Frustrating spins 1/2 on a 6-site fragment of the face-centred cubic lattice

All 6 sites have spin s = 1/2. H = Σ J Sᵢ·Sⱼ over 10 bonds:
J = 1 on 1–2, 1–3, 1–5, 2–4, 3–4, 3–6, 4–5
J = x on 1–4, 2–5, 4–6
As x rises from 0, bound the first point x* at which the ground state's total spin changes.

Bounds are rounded outwards (lower ones down, upper ones up), and the intercepts and slopes of the states' lines are rounded up.

Write H = A + xB. For x ≤ 0, Lieb–Mattis applies to the sublattices {1,4,6} and {2,3,5}, of spins 3×1/2 = 3/2 and 3×1/2 = 3/2, so S = 0. Let E be the lowest energy with S = 0, and F that of the other 3 sectors. Certified diagonalization (<0.1 s) gives, at x = 0:
S | multiplets | energy ≥ | slope ⟨B⟩ ≤
0 | 5 | −3.031 | 0.709
1 | 9 | −2.467 | 0.600
2 | 5 | −0.869 | 0.674
3 | 1 | 1.749 | 0.751

Split B into solvable pieces, with S(…) summing spins:
  S₄·S(1,6) ≥ −(1/2)×(1 + 1) = −1
  S₂·S₅ ≥ −(1/2)×(1/2 + 1) = −0.75
So B ≥ −1 − 0.75 = −1.75. By Weyl, F ≥ −2.467 − 1.75x while E's state at x = 0 gives E ≤ −3.03 + 0.709x, so x* ≥ 0.563/2.459 ≥ 0.228.

E and F are concave, so they lie above their chords and below their states' lines ⟨A⟩ + x⟨B⟩. The spin holds while one of E's lines is under F's chords, and has changed once one of F's lines is under E's chords.
x = 2: E ≥ −4.251 with line −0.749 − 1.749x, and F ≥ −3.251 (S = 1) with line 0.251 − 1.749x.
  −3.03 + 0.709x minus F's chord is −0.563 at 0 and 1.639 at 2, so x* ≥ 2×0.563/2.202 ≥ 0.51.
x = 1: E ≥ −2.501 with line −0.749 − 1.749x, and F ≥ −2.086 (S = 1) with line −2.066 − 0.018x.
  [0, 1] is safe: at worst, where two of E's lines meet at 2.281/2.458, −2.372 < −2.114.
  [1, 2] is safe: at worst, at 1, −2.498 < −2.086.

So S = 0 for every x up to 2, and x* is larger, if it exists. Classical spins start to cant near 0.566. Further diagonalization finds a ground state with S = 0 at x = 3, 5 and 10.